Entropy of a four-state model with exclusions up to second neighbours on the square lattice

Each site of the infinite square lattice is in one of the states a, b, c, d. Horizontal, vertical and diagonal neighbours may not form the pairs bc, bd or cd, in either order. All allowed configurations have weight 1. Bound κ = lim Z^(1/N), where Z sums these weights on a rectangle of N sites with free boundaries. The entropy per site is ln κ.

Bounds are rounded outwards (lower ones down, upper ones up), and the gaps between them come from the printed numbers.

Let λₙ and μₙ be the growth factors of Z per row on an open strip and on a cylinder, with rows of n sites. Building Z column by column instead uses a matrix S that is symmetric, because the weights are mirror symmetric. Rayleigh's principle for S, with half of a strip as trial vector, gives κ^(n−m) ≥ λₙ/λₘ for odd m < n, and tr Sⁿ gives κⁿ ≤ μₙ for even n (Calkin–Wilf).

Each growth factor is the top eigenvalue of a transfer matrix T. Rows equivalent under spatial symmetry, exchanging c with d or exchanging b with c form one class, as do those joined by a slash, which continue alike. Entry (i, j) sums the weights of all rows of class j that can follow one of class i. Rows that are forbidden, or that nothing can follow, are left out.

Strip of 1, on a, b: T = [1 3; 1 1], so λ₁ = 1 + √3 ≈ 2.7321.
Strip of 2, on aa, ab, bb: T = [1 6 3; 1 2 1; 1 2 1] has the characteristic factor x² − 4x − 6, so λ₂ = 2 + √10 ≈ 5.1623. Closing it changes nothing, so μ₂ = λ₂.
Strip of 3, on aaa, aab, aba/abb/bab/bbb, bac: T = [1 6 15 6; 1 4 5 2; 1 2 5 0; 1 2 0 1] maps (53, 26, 19, 11) to (560, 274, 200, 116), so 200/19 ≤ λ₃ ≤ 560/53. Numerically, λ₃ ≈ 10.540.
Cylinder of 3, on aaa, aab/abb/bbb: T = [1 21; 1 7], so μ₃ = 4 + √30 ≈ 9.4772.
Strip of 4, on aaaa, aaab, aaba/aabb, abab/abba/abbb/baab/babb/bbbb, abac/bacc, baac: T = [1 6 12 27 24 6; 1 4 8 9 8 2; 1 4 4 9 4 2; 1 2 4 9 0 0; 1 2 2 0 2 1; 1 2 4 0 4 1] maps (39, 19, 15, 11, 6, 8) to (822, 398, 314, 236, 127, 169), so 314/15 ≤ λ₄ ≤ 236/11. Numerically, λ₄ ≈ 21.140.
Cylinder of 4, on aaaa, aaab, aabb/abab/abbb/bbbb, abac: T = [1 12 33 12; 1 6 11 2; 1 4 11 0; 1 2 0 1] maps (20, 8, 7, 2) to (371, 149, 129, 38), so 129/7 ≤ μ₄ ≤ 38/2. Numerically, μ₄ ≈ 18.509.

Each eigenvalue lies between a Rayleigh quotient and the largest ratio (Tv)ᵢ/vᵢ of a positive vector (Collatz–Wielandt), and what follows uses those enclosures unrounded, or the exact values. The table takes the best m, and gives the least gap so far in ln κ over the entropy, Δ ≈ 0.71 per site. The time at n = 5 includes finding μ₅.
n | m | κ ≥ | κ ≤ | gap/Δ | time
2 | 1 | 1.8895 | 2.2721 | 26% | <0.01 s
3 | 1 | 1.9641 | – | 21% | <0.01 s
4 | 3 | 2.0057 | 2.0742 | 4.7% | <0.01 s
5 | 3 | 2.0114 | – | 4.3% | 0.01 s
6 | 5 | 2.0160 | 2.0432 | 1.9% | 0.04 s
7 | 5 | 2.0167 | – | 1.8% | 0.04 s
8 | 7 | 2.0177 | 2.0327 | 1.0% | 1 s
9 | 7 | 2.0179 | – | 1.0% | 1 s

Parity matters here: λ₃/λ₂ = 2.0417 exceeds κ.

Altogether 2.0179 ≤ κ ≤ 2.0327, so 0.7020 ≤ ln κ ≤ 0.7094. With activities exp(∓0.2) for state a, μ₈ gives κ ≤ 1.8307 and κ ≤ 2.2932. By convexity, with κ ≥ 2.0179, its share ρ of the sites obeys 0.48 ≤ ρ ≤ 0.64.